Three-index conditions on a few orbitals: H₂NPH⁻, (8e, 8o)

The model geometry is Cs, with these bond lengths in Å: P–N 1.82; N–H1, N–H2 1.02; P–H3 1.45. Angles: H1–N–P 110°, H3–P–N 96°. Dihedral: H1–N–P–H3 121°. H is the Coulomb Hamiltonian of 8 electrons in the 8 natural orbitals of a ¹A′ CASSCF/cc-pVDZ solution, with 9 inner orbitals (7 a′, 2 a″) kept full. This finite model is defined by its integrals in double precision, and its lower bounds say nothing about the continuum.

Orbitals (Cs labels; main atomic weights):
1 (a′): σ(P–H3); P 3p 29%, H3 1s 26%, N 2p 22%
2 (a″): σ(N–H); N 2p 57%, H1/H2 1s 42%
3 (a′): σ(P–N, N–H, P–H); N 2p 39%, H3 1s 17%, P 3p 17%
4 (a′): σ(P–N); N 2p 53%, P 3p 29%
5 (a′): σ*(P–N); P 3p 38%, N 2s 15%, N 2p 13%, non-valence 19%
6 (a′): σ*(N–H, P–H); H1/H2 1s 30%, N 2p 21%, P 3p 15%
7 (a″): σ*(N–H); H1/H2 1s 54%, N 2p 37%
8 (a′): σ*(P–H3); P 3p 38%, H3 1s 28%

The determinant Φ with occupations |22220000⟩ lies at −396.8748 hartree. E is H's lowest singlet eigenvalue, in millihartree (mEh) from there, and −E will be called the correlation energy. On which orbitals must T1 and T2′ be imposed to mend the DQG lower bound?

Energy bounds are rounded outwards (lower ones down, upper ones up). The gaps and percentages that follow come from the printed numbers.

⟨H⟩ is linear in the one- and two-electron density matrices (the moments), so its minimum under conditions that every state obeys is a lower bound, here certified in interval arithmetic. The minimizing moments are called the optimum. With annihilators a, occupations n = a†a and their total N, ⟨B†B⟩ ≥ 0 for any linear combination B of monomials aa (D), a†a† (Q) or a†a (G). For aaa (T1) or a†aa (T2), the three-electron terms cancel in ⟨B†B + BB†⟩ ≥ 0. T2′ is ⟨B†B + CC†⟩ ≥ 0, where C is of type a†aa and B adds single annihilators to it. The moments are spin-invariant, and obey the sum rules ⟨X(N − 8)⟩ = ⟨XS_z⟩ = 0 for X = 1 or a†a.

Full CI (924 ¹A′ functions) gives a state Ψ with the leading weights |22220000⟩ 0.954, |20220020⟩ 0.0044, |22202000⟩ 0.0033, |12120101⟩ 0.0031, |21121010⟩ 0.0023, |22112000⟩ 0.0022 and occupations 1.980, 1.976, 1.976, 1.974, 0.026, 0.024, 0.023, 0.021. Ψ proves E ≤ −91.697 and is numerically exact, so a lower bound's gap to that is its own slack. DQG gives E ≥ −96.76 in 0.2 s, a gap of 5.063 mEh, or 5.5% of the correlation energy.

Restricted to k orbitals, T1 and T2′ are matrices with one row for each operator, or k(2k² − k + 1) spin-adapted rows. The DQG optimum, with (uncertified) occupations 1.978, 1.974, 1.973, 1.973, 0.028, 0.025, 0.026, 0.023, violates them by over 10⁻⁵ on 1 of the 28 pairs, 10 of the 56 triples and 36 of the 70 quadruples of orbitals. An eigenvalue is the least value of a condition's mean square over B with coefficients of norm 1. Each line below adds the conditions on one of the most violated sets to DQG, or on all sets of a size at once, as separate matrices.
orbitals | rows | lowest eigenvalue | E ≥ | DQG gap closed
{2,7} | 14 | −0.00007 | −96.76 | 0%
{5,6,8} | 48 | −0.00086 | −96.73 | 0.6%
{2,6,7} | 48 | −0.00067 | −96.74 | 0.4%
{2,4,7} | 48 | −0.00058 | −96.74 | 0.4%
{3,4,5,8} | 116 | −0.0019 | −96.58 | 3.6%
{2,6,7,8} | 116 | −0.0013 | −96.68 | 1.6%
{1,2,3,7} | 116 | −0.0012 | −96.70 | 1.2%
{1,5,6,8} | 116 | −0.0012 | −96.68 | 1.6%
all pairs | 392 | – | −96.76 | 0%
all triples | 2688 | – | −96.69 | 1.4%
all quadruples | 8120 | – | −96.29 | 9.3%

Now grow the best of those quadruples, 3 [σ(P–N, N–H, P–H)], 4 [σ(P–N)], 5 [σ*(P–N)] and 8 [σ*(P–H3)], by adding each time the orbital that exposes the lowest eigenvalue. The DQG optimum violates T1 on the set. Take B₁ = a₈↑a₅↑a₃↑ and B₂ = a₈↑a₅↑a₄↑ (braces are anticommutators).
rounded mean of | Ψ | DQG
{B₁†, B₁} = n₃↑n₅↑n₈↑ + (1−n₃↑)(1−n₅↑)(1−n₈↑) = 1 − n₃↑ − n₅↑ − n₈↑ + n₃↑n₅↑ + n₃↑n₈↑ + n₅↑n₈↑ | 0.00464 | 0.00432
{B₂†, B₂} = n₄↑n₅↑n₈↑ + (1−n₄↑)(1−n₅↑)(1−n₈↑) | 0.00239 | 0.00165
{B₁†, B₂} = [n₅↑n₈↑ − (1−n₅↑)(1−n₈↑)]a†₃↑a₄↑ = −(1 − n₅↑ − n₈↑)a†₃↑a₄↑ | −0.00276 | −0.00279
In the last column the cross term's size exceeds the Cauchy–Schwarz limit √(0.00432×0.00165) = 0.00267. For B = 2B₁ + 3B₂, ⟨B†B + BB†⟩ = 4×0.00432 + 9×0.00165 − 12×0.00279 = −0.00135, against 0.00695 in Ψ.
The DQG optimum violates T2′ on the set. Take B₁ = a†₄↓a₅↑a₃↑ and B₂ = a†₄↓a₅↑a₄↑.
rounded mean of | Ψ | DQG
{B₁†, B₁} = n₃↑(1−n₄↓)n₅↑ + (1−n₃↑)n₄↓(1−n₅↑) = n₄↓ − n₃↑n₄↓ + n₃↑n₅↑ − n₄↓n₅↑ | 0.01071 | 0.00994
{B₂†, B₂} = n₄↑(1−n₄↓)n₅↑ + (1−n₄↑)n₄↓(1−n₅↑) | 0.00488 | 0.00306
{B₁†, B₂} = [(1−n₄↓)n₅↑ − n₄↓(1−n₅↑)]a†₃↑a₄↑ = −(n₄↓ − n₅↑)a†₃↑a₄↑ | −0.00640 | −0.00587
In the last column the cross term's size exceeds the Cauchy–Schwarz limit √(0.00994×0.00306) = 0.00552. For B = B₁ + 2B₂, ⟨B†B + BB†⟩ = 0.00994 + 4×0.00306 − 4×0.00587 = −0.00130, against 0.00463 in Ψ. With 116 rows on {3,4,5,8} (0.3 s), E ≥ −96.58: 3.6% of the DQG gap is closed.

Adding orbital 1, 2, 6 or 7 would expose an eigenvalue of −0.0018, −0.00046, −0.0025 or −0.00042, so 6 [σ*(N–H, P–H)] is next. The previous optimum violates T1 on the enlarged set. Take B₁ = a₈↑a₆↑a₃↑, B₂ = a₆↑a₅↑a₄↑ and B₃ = a₈↑a₅↑a₄↑.
rounded mean of | Ψ | optimum
{B₁†, B₁} = n₃↑n₆↑n₈↑ + (1−n₃↑)(1−n₆↑)(1−n₈↑) = 1 − n₃↑ − n₆↑ − n₈↑ + n₃↑n₆↑ + n₃↑n₈↑ + n₆↑n₈↑ | 0.00504 | 0.00443
{B₂†, B₂} = n₄↑n₅↑n₆↑ + (1−n₄↑)(1−n₅↑)(1−n₆↑) | 0.00343 | 0.00398
{B₃†, B₃} = n₄↑n₅↑n₈↑ + (1−n₄↑)(1−n₅↑)(1−n₈↑) | 0.00239 | 0.00164
{B₁†, B₂} = −[n₆↑ + (1−n₆↑)]a†₃↑a†₈↑a₅↑a₄↑ = −a†₃↑a†₈↑a₅↑a₄↑ | −0.00312 | −0.00325
{B₁†, B₃} = [n₈↑ + (1−n₈↑)]a†₃↑a†₆↑a₅↑a₄↑ = a†₃↑a†₆↑a₅↑a₄↑ | 0.00186 | 0.00214
{B₂†, B₃} = [n₄↑n₅↑ − (1−n₄↑)(1−n₅↑)]a†₆↑a₈↑ = −(1 − n₄↑ − n₅↑)a†₆↑a₈↑ | −0.00087 | −0.00038
For B = 3B₁ + 2B₂ − 3B₃, the last column gives ⟨B†B + BB†⟩ = 9×0.00443 + 4×0.00398 + 9×0.00164 − 12×0.00325 − 18×0.00214 + 12×0.00038 = −0.00241, against 0.02011 in Ψ.
The previous optimum violates T2′ on the enlarged set. Take B₁ = a†₅↓a₆↑a₄↑, B₂ = a†₆↓a₅↑a₃↑, B₃ = a†₈↓a₆↑a₄↑ and B₄ = a†₆↓a₅↑a₄↑, with {B₁†, B₂} = {B₂†, B₃} = 0.
rounded mean of | Ψ | optimum
{B₁†, B₁} = n₄↑(1−n₅↓)n₆↑ + (1−n₄↑)n₅↓(1−n₆↑) = n₅↓ − n₄↑n₅↓ + n₄↑n₆↑ − n₅↓n₆↑ | 0.01307 | 0.01125
{B₂†, B₂} = n₃↑n₅↑(1−n₆↓) + (1−n₃↑)(1−n₅↑)n₆↓ | 0.00969 | 0.00907
{B₃†, B₃} = n₄↑n₆↑(1−n₈↓) + (1−n₄↑)(1−n₆↑)n₈↓ | 0.00860 | 0.00836
{B₄†, B₄} = n₄↑n₅↑(1−n₆↓) + (1−n₄↑)(1−n₅↑)n₆↓ | 0.00587 | 0.00463
{B₁†, B₃} = −[n₄↑n₆↑ − (1−n₄↑)(1−n₆↑)]a†₈↓a₅↓ = (1 − n₄↑ − n₆↑)a†₈↓a₅↓ | −0.00268 | −0.00349
{B₁†, B₄} = −[n₄↑ + (1−n₄↑)]a†₆↑a†₆↓a₅↓a₅↑ = −a†₆↑a†₆↓a₅↓a₅↑ | −0.00160 | −0.00239
{B₂†, B₄} = [n₅↑(1−n₆↓) − (1−n₅↑)n₆↓]a†₃↑a₄↑ = (n₅↑ − n₆↓)a†₃↑a₄↑ | −0.00604 | −0.00598
{B₃†, B₄} = −[n₄↑ + (1−n₄↑)]a†₆↑a†₆↓a₈↓a₅↑ = −a†₆↑a†₆↓a₈↓a₅↑ | −0.00086 | −0.00135
For B = B₁ + 2B₂ + B₃ + 3B₄, the last column gives ⟨B†B + BB†⟩ = 0.01125 + 4×0.00907 + 0.00836 + 9×0.00463 − 2×0.00349 − 6×0.00239 − 12×0.00598 − 6×0.00135 = −0.00362, against 0.02066 in Ψ. With 230 rows on {3,4,5,6,8} (0.6 s), E ≥ −96.17: 12% of the DQG gap is closed.

Adding orbital 1, 2 or 7 would expose an eigenvalue of −0.0034, −0.0016 or −0.0011, so 1 [σ(P–H3)] is next. The previous optimum violates T1 on the enlarged set. Take B₁ = a₅↑a₄↑a₁↑ and B₂ = a₆↑a₄↑a₃↑.
rounded mean of | Ψ | optimum
{B₁†, B₁} = n₁↑n₄↑n₅↑ + (1−n₁↑)(1−n₄↑)(1−n₅↑) = 1 − n₁↑ − n₄↑ − n₅↑ + n₁↑n₄↑ + n₁↑n₅↑ + n₄↑n₅↑ | 0.00481 | 0.00426
{B₂†, B₂} = n₃↑n₄↑n₆↑ + (1−n₃↑)(1−n₄↑)(1−n₆↑) | 0.00534 | 0.00342
{B₁†, B₂} = [n₄↑ + (1−n₄↑)]a†₁↑a†₅↑a₆↑a₃↑ = a†₁↑a†₅↑a₆↑a₃↑ | 0.00363 | 0.00395
In the last column the cross term's size exceeds the Cauchy–Schwarz limit √(0.00426×0.00342) = 0.00382. For B = B₁ − B₂, ⟨B†B + BB†⟩ = 0.00426 + 0.00342 − 2×0.00395 = −0.00022, against 0.00289 in Ψ. With 402 rows on {1,3,4,5,6,8} (1.5 s), E ≥ −94.90: 37% of the DQG gap is closed.

Adding orbital 2 or 7 would expose an eigenvalue of −0.0014 or −0.0023, so 7 [σ*(N–H)] is next. The previous optimum violates T1 on the enlarged set. Take B₁ = a₈↑a₇↓a₄↑, B₂ = a₇↓a₅↑a₃↑ and B₃ = a₇↓a₅↑a₄↑.
rounded mean of | Ψ | optimum
{B₁†, B₁} = n₄↑n₇↓n₈↑ + (1−n₄↑)(1−n₇↓)(1−n₈↑) = 1 − n₄↑ − n₇↓ − n₈↑ + n₄↑n₇↓ + n₄↑n₈↑ + n₇↓n₈↑ | 0.00900 | 0.00872
{B₂†, B₂} = n₃↑n₅↑n₇↓ + (1−n₃↑)(1−n₅↑)(1−n₇↓) | 0.00733 | 0.00836
{B₃†, B₃} = n₄↑n₅↑n₇↓ + (1−n₄↑)(1−n₅↑)(1−n₇↓) | 0.00581 | 0.00483
{B₁†, B₂} = −[n₇↓ + (1−n₇↓)]a†₄↑a†₈↑a₅↑a₃↑ = −a†₄↑a†₈↑a₅↑a₃↑ | 0.00037 | 0.00051
{B₁†, B₃} = −[n₄↑n₇↓ − (1−n₄↑)(1−n₇↓)]a†₈↑a₅↑ = (1 − n₄↑ − n₇↓)a†₈↑a₅↑ | −0.00344 | −0.00427
{B₂†, B₃} = [n₅↑n₇↓ − (1−n₅↑)(1−n₇↓)]a†₃↑a₄↑ = −(1 − n₅↑ − n₇↓)a†₃↑a₄↑ | −0.00480 | −0.00523
For B = B₁ + B₂ + 2B₃, the last column gives ⟨B†B + BB†⟩ = 0.00872 + 0.00836 + 4×0.00483 + 2×0.00051 − 4×0.00427 − 4×0.00523 = −0.00058, against 0.00735 in Ψ. With 644 rows on {1,3,4,5,6,7,8} (2.0 s), E ≥ −94.34: 48% of the DQG gap is closed.

Orbital 2 [σ(N–H)] comes last. With 968 rows on {1,2,3,4,5,6,7,8} (4.4 s), E ≥ −91.917: 96% of the DQG gap is closed, and 0.220 mEh (0.24% of the correlation energy) is left.

Leaving one orbital out loses part of the full gain, from DQG to T1 and T2′ on all orbitals:
orbital | occupation in Ψ | E ≥ | share of the full gain lost
1 [σ(P–H3)] | 1.980 | −94.96 | 63%
2 [σ(N–H)] | 1.976 | −94.34 | 50%
3 [σ(P–N, N–H, P–H)] | 1.976 | −95.06 | 65%
4 [σ(P–N)] | 1.974 | −94.67 | 57%
5 [σ*(P–N)] | 0.026 | −94.95 | 63%
6 [σ*(N–H, P–H)] | 0.024 | −95.03 | 64%
7 [σ*(N–H)] | 0.023 | −94.41 | 51%
8 [σ*(P–H3)] | 0.021 | −94.70 | 57%